An electron in a disc with a magnetic field: Temple and Lehmann bounds

In effective atomic units, H = ½(−i∇ + A)² acts in the 2D continuum region r < 1.5, with ψ = 0 at r = 1.5. The vector potential A_φ = ½r describes a uniform field B = 1. States go as e^(imφ). Enclose E, the second level with m = 1. Levels are counted within that sector.

Bounds, including intermediate ones, are rounded outwards (lower ones down, upper ones up). Gaps and percentages come from the printed numbers.

If E < ρ ≤ E₃, the third level, then (H − E)(H − ρ) ≥ 0. That gives Temple's E ≥ ⟨H⟩ − variance/(ρ − ⟨H⟩) whenever ⟨H⟩ < ρ. Here ½(m/r + A_φ)² = 0.5/r² + 0.5 + 0.125r². Since 0.5 + 0.125r² ≥ 0.5, and the third level without it is at least 22.99, E₃ ≥ 23.49. Rounding down, take ρ = 23.

Put r = 1.5x and write the radial function as r f(x). On 0 < x < 1,
  Hf = [−64x f″ − 192f′ + (144x + 81x³)f]/(288x).
The measure is x³ dx, and f needs f(1) = 0. The first three basis functions are
  f₁ = 1 − x²,  Hf₁ = 41/18 − (7/32)x² − (9/32)x⁴
  f₂ = x² − x⁴,  Hf₂ = −16/9 + (35/6)x² − (7/32)x⁴ − (9/32)x⁶
  f₃ = x⁴ − x⁶,  Hf₃ = −(16/3)x² + (67/6)x⁴ − (7/32)x⁶ − (9/32)x⁸
i, j | ⟨fᵢ, fⱼ⟩ | ⟨fᵢ, Hfⱼ⟩ | ⟨Hfᵢ, Hfⱼ⟩
1, 1 | 1/24 | 3001/17280 | 3303499/3317760
1, 2 | 1/60 | 2929/34560 | 5226931/5806080
2, 2 | 1/120 | 3917/60480 | 938633/737280
1, 3 | 1/120 | 1007/20160 | 1140061/1327104
2, 3 | 1/210 | 7687/161280 | 32748077/23224320
3, 3 | 1/336 | 1079/26880 | 26578277/15482880

The 2×2 secular equation ε² − 19.0188ε + 58.5353 ≈ 0 has roots 3.8620 and 15.157 (rounded up), so E ≤ 15.157. Lehmann's vector, which maximizes the Temple bound, is near
  f = 2f₁ − f₂ = 2 − 3x² + x⁴,
  Hf = 19/3 − (301/48)x² − (11/32)x⁴ + (9/32)x⁶,
with ⟨H⟩ = 163/42 ≈ 3.88095 and variance 0.2142. Subtracting 0.2142/19.12 ≈ 0.01120 gives E ≥ 3.8697.
The 3×3 secular equation ε³ − 55.20833ε² + 663.4979ε − 1794.934 ≈ 0 has roots 3.8562, 11.756 and 39.597 (rounded up), so E ≤ 11.756. Lehmann's vector is near
  f = 4f₁ − 15f₂ + 9f₃ = 4 − 19x² + 24x⁴ − 9x⁶,
  Hf = 322/9 − (1091/8)x² + (3285/32)x⁴ + (9/4)x⁶ − (81/32)x⁸,
with ⟨H⟩ = 35071/2934 ≈ 11.953 and variance 6.846. Subtracting 6.846/11.05 ≈ 0.620 gives E ≥ 11.333.

More polynomials close the gap, which is given relative to Δ = E₃ − E ≈ 12.1:
functions | Ritz upper | Temple with Ritz's vector | Lehmann lower | gap/Δ | seconds
2 | 16 | −12 | 3 | 1.1 | 0.002
3 | 11.76 | 9.66 | 11.35 | 0.034 | 0.003
4 | 11.539 | 11.406 | 11.527 | 9.9e-4 | 0.004
5 | 11.53136 | 11.52836 | 11.53104 | 2.6e-5 | 0.006
7 | 11.531266634 | 11.531266477 | 11.531266605 | 2.4e-9 | 0.01

The lower bound that each floor gives, with three functions (the last is min Hψ/ψ for a polynomial with two nodes):
floor | ρ | Lehmann
potential's minimum | 23.49 | 11.385
local energy | 23.5 | 11.385
At ρ = 23, raising the lower bound from 11.35 to 11.531266605 closes 44% of the 3-function gap.

Local-energy bounds on the lowest level at five values of m:
m | lower | upper
1 | 3.856 | 3.857
0 | 1.346 | 1.347
−1 | 2.856 | 2.857
−2 | 4.975 | 4.976
−3 | 7.676 | 7.677
So E lies above the lowest levels of m = 1, 0, −1, −2 and −3.